A donor in a flat parabolic wire and a perpendicular magnetic field

The confinement has ω_x = 0.5, and B = 0.5 lies along z. In effective atomic units and without spin, H = ½(p + A)² + 0.125x² − 1/r, with A = (0, ½x). Enclose E, the lowest level with even parity under (x, y) → (−x, −y), in the 2D continuum.

Bounds, including intermediate ones, are rounded outwards (lower ones down, upper ones up). Gaps and percentages come from the printed numbers.

Expanded, H = H₀ − 1/r with H₀ = ½p² + 0.25x² + ½x p_y. Its normal modes have Ω⁴ − 0.5Ω² = 0, or Ω = 0 and 0.7071. So its spectrum in the sector starts at E₀ ≈ 0.3536.

By the diamagnetic inequality, 0.498(p + A)² − 1/r ≥ −2/0.996. The rest of H is at least 0.015, so E ≥ −1.994. Giving 0.245p² to the attraction puts its level n = 1/2 at −2/0.49. Then H₀ − 0.245p² has Ω⁴ − 0.255Ω² = 0, or Ω = 0 and 0.5050, so it's at least 0.252. Together, E ≥ −3.830. From above, the trial function e^(−λr) with n, m = 1/2, 0 has ⟨H⟩ = 0.5λ² − 2λ + 0.1875/λ², and λ = 2 gives E ≤ −1.953.

To prove E ≥ ε, show that H − ε has no negative eigenvalue. For a share t of the kinetic energy, write H − ε = [t(p² + λ²)/2 − 1/r] + W. The bracket is diagonal in the Sturmians, which are Coulomb functions with the common exponent λ and ⟨1/r⟩ = 1. Its entries are tλn − 1, with n = radial nodes + |m| + ½, so only the first few are negative. If W ≥ 0, then W ≥ WP(PWP)⁻¹PW for any projector P (Aronszajn), and with P on a few Sturmians that leaves a finite matrix. For one function φ, with w = ⟨s, Wφ⟩ on each Sturmian s, the determinant changes sign, so that one negative eigenvalue is lifted, if ⟨φ, Wφ⟩ + Σw²/(tλn − 1) < 0. Sturmians left out of a table have w = 0.

Take t = 0.49, λ = 2.2 and ε = −2.005. Then H₀ − 0.245p² has Ω⁴ − 0.255Ω² = 0, or Ω = 0 and 0.504975, so it's at least 0.25248. That is at least ε + tλ²/2 = −0.8192, so W ≥ 0. For the single Sturmian φ with n, m = 1/2, 0,
  Wφ = [0.561/r − 0.415 + 0.25x² + ½x p_y]φ.
The table has each operator's element between s and φ at λ = 1. By scaling, w is their sum with the weights −0.415/2.2 ≈ −0.188636, 0.25/2.2³ ≈ 0.0234786 and 0.5/2.2 ≈ 0.227273, plus 0.561 for s = φ.
s (n, m) | overlap | x² | x p_y | w | tλn − 1 | w²/(tλn − 1)
1/2, 0 | 1/2 | 3/8 | 0 | 0.47549 | −0.461 | −0.49044
3/2, 0 | −1/2 | −9/8 | 0 | 0.067905 | 0.617 | 0.0074734
5/2, 0 | 0 | 9/8 | 0 | 0.026413 | 1.695 | 4.12e-4
5/2, 2 | 0 | 5√6/16 | √6/8 | 0.087560 | 1.695 | 0.00452
5/2, −2 | 0 | 5√6/16 | −√6/8 | −0.051616 | 1.695 | 0.00157
7/2, 0 | 0 | −3/8 | 0 | −0.0088045 | 2.773 | 2.80e-5
7/2, 2 | 0 | −√30/16 | 0 | −0.0080373 | 2.773 | 2.33e-5
7/2, −2 | 0 | −√30/16 | 0 | −0.0080373 | 2.773 | 2.33e-5
The last column and ⟨φ, Wφ⟩ = 0.47549 add up to −9.0e-4 < 0. That lifts the bracket's only negative entry, so E ≥ −2.005.

A mixture φ = Σ c·s does better, at t = 0.49, λ = 3 and ε = −1.98. Then H₀ − 0.245p² has Ω⁴ − 0.255Ω² = 0, or Ω = 0 and 0.504975, so it's at least 0.25248. That covers ε + tλ²/2 = 0.225. With ⟨X⟩ for ⟨s, Xφ⟩ at λ = 3,
  w = ⟨s, Wφ⟩ = 1.53·n·c − 2.52⟨1⟩ + 0.25⟨x²⟩ + 0.5⟨x p_y⟩.
s (n, m) | c | ⟨1⟩ | ⟨x²⟩ | ⟨x p_y⟩ | w | tλn − 1 | w²/(tλn − 1)
1/2, 0 | 6 | 1.1667 | 0.12500 | 0 | 1.6812 | −0.265 | −10.666
3/2, 0 | −1 | −1.5000 | −0.43056 | 0 | 1.3774 | 1.205 | 1.5745
5/2, 0 | 0 | 0.333333 | 0.541667 | 0 | −0.70458 | 2.675 | 0.18558
5/2, 2 | 0 | 0 | 0.31186 | 0.81650 | 0.48622 | 2.675 | 0.088378
5/2, −2 | 0 | 0 | 0.31186 | −0.81650 | −0.33029 | 2.675 | 0.0408
7/2, 0 | 0 | 0 | −0.291667 | 0 | −0.072917 | 4.145 | 0.00128
7/2, 2 | 0 | 0 | −0.21554 | −0.22822 | −0.16800 | 4.145 | 0.00681
7/2, −2 | 0 | 0 | −0.21554 | 0.22822 | 0.060225 | 4.145 | 8.75e-4
9/2, 0 | 0 | 0 | 0.055556 | 0 | 0.013889 | 5.615 | 3.44e-5
9/2, 2 | 0 | 0 | 0.043921 | 0 | 0.010980 | 5.615 | 2.15e-5
9/2, −2 | 0 | 0 | 0.043921 | 0 | 0.010980 | 5.615 | 2.15e-5
Here Σ cw = 8.710 and the last column sums to −8.768. Their total is negative, so E ≥ −1.98.

Now P takes all Sturmians with n ≤ N. The upper bound is Rayleigh–Ritz's in the same shells, with its own λ, and both are checked in interval arithmetic.
N | functions | λ | t | lower | upper | gap/binding | seconds, given λ
1/2 | 1 | 2.1 | 0.49 | −1.989 | −1.953 | 0.016 | 0.01
3/2 | 2 | 3 | 0.493 | −1.9710 | −1.955 | 0.0069 | 0.01
5/2 | 5 | 2.2 | 0.49 | −1.96677 | −1.96595 | 3.5e-4 | 0.01
9/2 | 13 | 3 | 0.4929 | −1.966282 | −1.9662620 | 8.6e-6 | 0.02
13/2 | 25 | 3 | 0.4928 | −1.96627159 | −1.96627077 | 3.5e-7 | 0.03
With E₀ ≈ 0.353553391, the binding energy obeys 2.31982416 ≤ E₀ − E ≤ 2.31982499, and relative gaps use its lower end. The earlier lower bounds fall short of the best upper one by 1.2% (diamagnetic inequality), 80% (shared kinetic energy), 1.7% (one-function projection) and 0.59% (mixture). For a host like GaAs (mass 0.067, permittivity 12.5) the energy unit is 11.7 meV, so this level lies about 27.1 meV below E₀ at 3.38 T.

Perturbation theory from −2 adds 3/64 at first order, and −0.002426 (|m| = 0) and −0.01302 (|m| = 2) at second order. Its total, −1.96857, is below the best lower bound by 0.099% of the binding energy.

The best Ritz function's moments (uncertified), with the first trial's in brackets, are ⟨1/r⟩ ≈ 4.06 (4.00), ⟨x²⟩ ≈ 0.172 (0.188), ⟨y²⟩ ≈ 0.180 (0.188) and ⟨L_z⟩ ≈ 0.00187 (0). The weights of abs(m) = 0 and 2 are 0.9971 and 0.0029.

Other levels, bounded the same way:
sector | level | lower | upper | level − E ≥ | ≤
odd m | 1 | −0.1008 | −0.1007 | 1.8654 | 1.8656

The sector's lowest level of H + gx² is concave in g, and its slope is the mean ⟨x²⟩. So the chords between lower bounds at ±g and E ≤ −1.96627077 enclose that mean.
g | lower at g | lower at −g | mean ≥ | ≤
0.04 | −1.95944603 | −1.97321699 | 0.1706 | 0.1737
0.004 | −1.96558390 | −1.96696091 | 0.17171 | 0.17254
0.0004 | −1.96620275 | −1.96634067 | 0.1700 | 0.1748